A particle in a convex hexagon

The vertices are A(0, 0), B(8, 0), C(9, 1), D(9, 2), E(3, 4) and F(1, 3). Bound the lowest eigenvalue λ of the continuum −∇² with hard walls.

Bounds are rounded outwards (lower ones down, upper ones up), and mean energies are rounded up. Gaps and errors come from the printed bounds.

Each side has a linear function d that vanishes on it, and a point's distance from it is d/|∇d|.

side | function | length | value at (3, 2) | length/distance
AB | d₁ = y | 8 | 2 | 4
BC | d₂ = y + 8 − x | √2 | 7 | 2/7
CD | d₃ = 9 − x | 1 | 6 | 1/6
DE | d₄ = 15 − x − 3y | 2√10 | 6 | 10/3
EF | d₅ = x + 5 − 2y | √5 | 4 | 5/4
FA | d₆ = 3x − y | √10 | 7 | 10/7

The area is S = 26, the perimeter P = 22.137, and the last column adds up to Q = 10.464. As 5d₁ + d₄ + d₅ = 20, the inradius is R ≤ 20/(5 + √10 + √5) ≤ 1.924. With j = 2.4048255… the first zero of J₀, the classical inequalities for convex regions give:

name | inequality | bound
Hersch | λ ≥ (π/2R)² | 0.6665
Makai | λ ≥ (πP/4S)² | 0.4471
Faber–Krahn | λ ≥ πj²/S | 0.6987
Pólya–Szegő | λ ≤ j²Q/2S | 1.164
Pólya | λ ≤ (πP/2S)² | 1.789

Next, |∇ψ|² = (∂yψ)² + (∂xψ)². The longest chords in these directions are 4×(0, 1) (between E and (3, 0)) and (26/3)×(1, 0) (between C and (1/3, 1)). On a chord t×v, the squared derivative along v costs at least π²/t², so λ ≥ π²(1/16 + 9/676) ≥ 0.7482.

Barta's bound is the infimum of −∇²φ/φ for a positive φ. With φ = d₁ d₃^0.7 d₄^0.8 d₅^0.2 d₆^0.8 that ratio is

0.21/d₃² + 1.6/d₄² + 0.8/d₅² + 1.6/d₆² + 4.8/(d₁d₄) + 0.8/(d₁d₅) + 1.6/(d₁d₆) − 1.12/(d₃d₄) + 0.28/(d₃d₅) + 3.36/(d₃d₆) − 1.6/(d₄d₅) − 1.6/(d₅d₆).

Exact Bernstein coefficients on 17 triangles show it to be at least 0.676. At (3.2, 2.1), where d = (2.1, 6.9, 5.8, 5.5, 4, 7.5), it is 0.6781. This bound is below Faber–Krahn's.

Crouzeix–Raviart elements prove λ₂ ≥ 1.63, so Temple's bound is mean − variance/(1.63 − mean). The trial states are d₁d₂d₃d₄d₅d₆ times a polynomial. The mean energy and variance below belong to the polynomial that is best for Temple, and Rayleigh's upper bound has its own.

degree | terms | mean | variance | Temple | Rayleigh | gap/Rayleigh | time
0 | 1 | 1.137 | 0.574 | no bound | 1.137 | – | 8 ms
1 | 3 | 1.074 | 0.1614 | 0.783 | 1.045 | 25% | 9 ms
2 | 6 | 1.058 | 0.148 | 0.799 | 1.024 | 22% | 10 ms
4 | 15 | 1.103 | 0.105 | 0.903 | 1.015 | 11% | 20 ms
6 | 28 | 1.095 | 0.0860 | 0.934 | 1.014 | 7.9% | 30 ms
8 | 45 | 1.090 | 0.0758 | 0.949 | 1.01256 | 6.3% | 50 ms

Lehmann–Goerisch with 701 quintic finite-element functions gives 1.012153 ≤ λ ≤ 1.012156. Measured from the latter, Temple's error at degree 8 is about 160 times Rayleigh's. At F, with 135.0°, ψ grows as r^1.33, but these polynomials as r².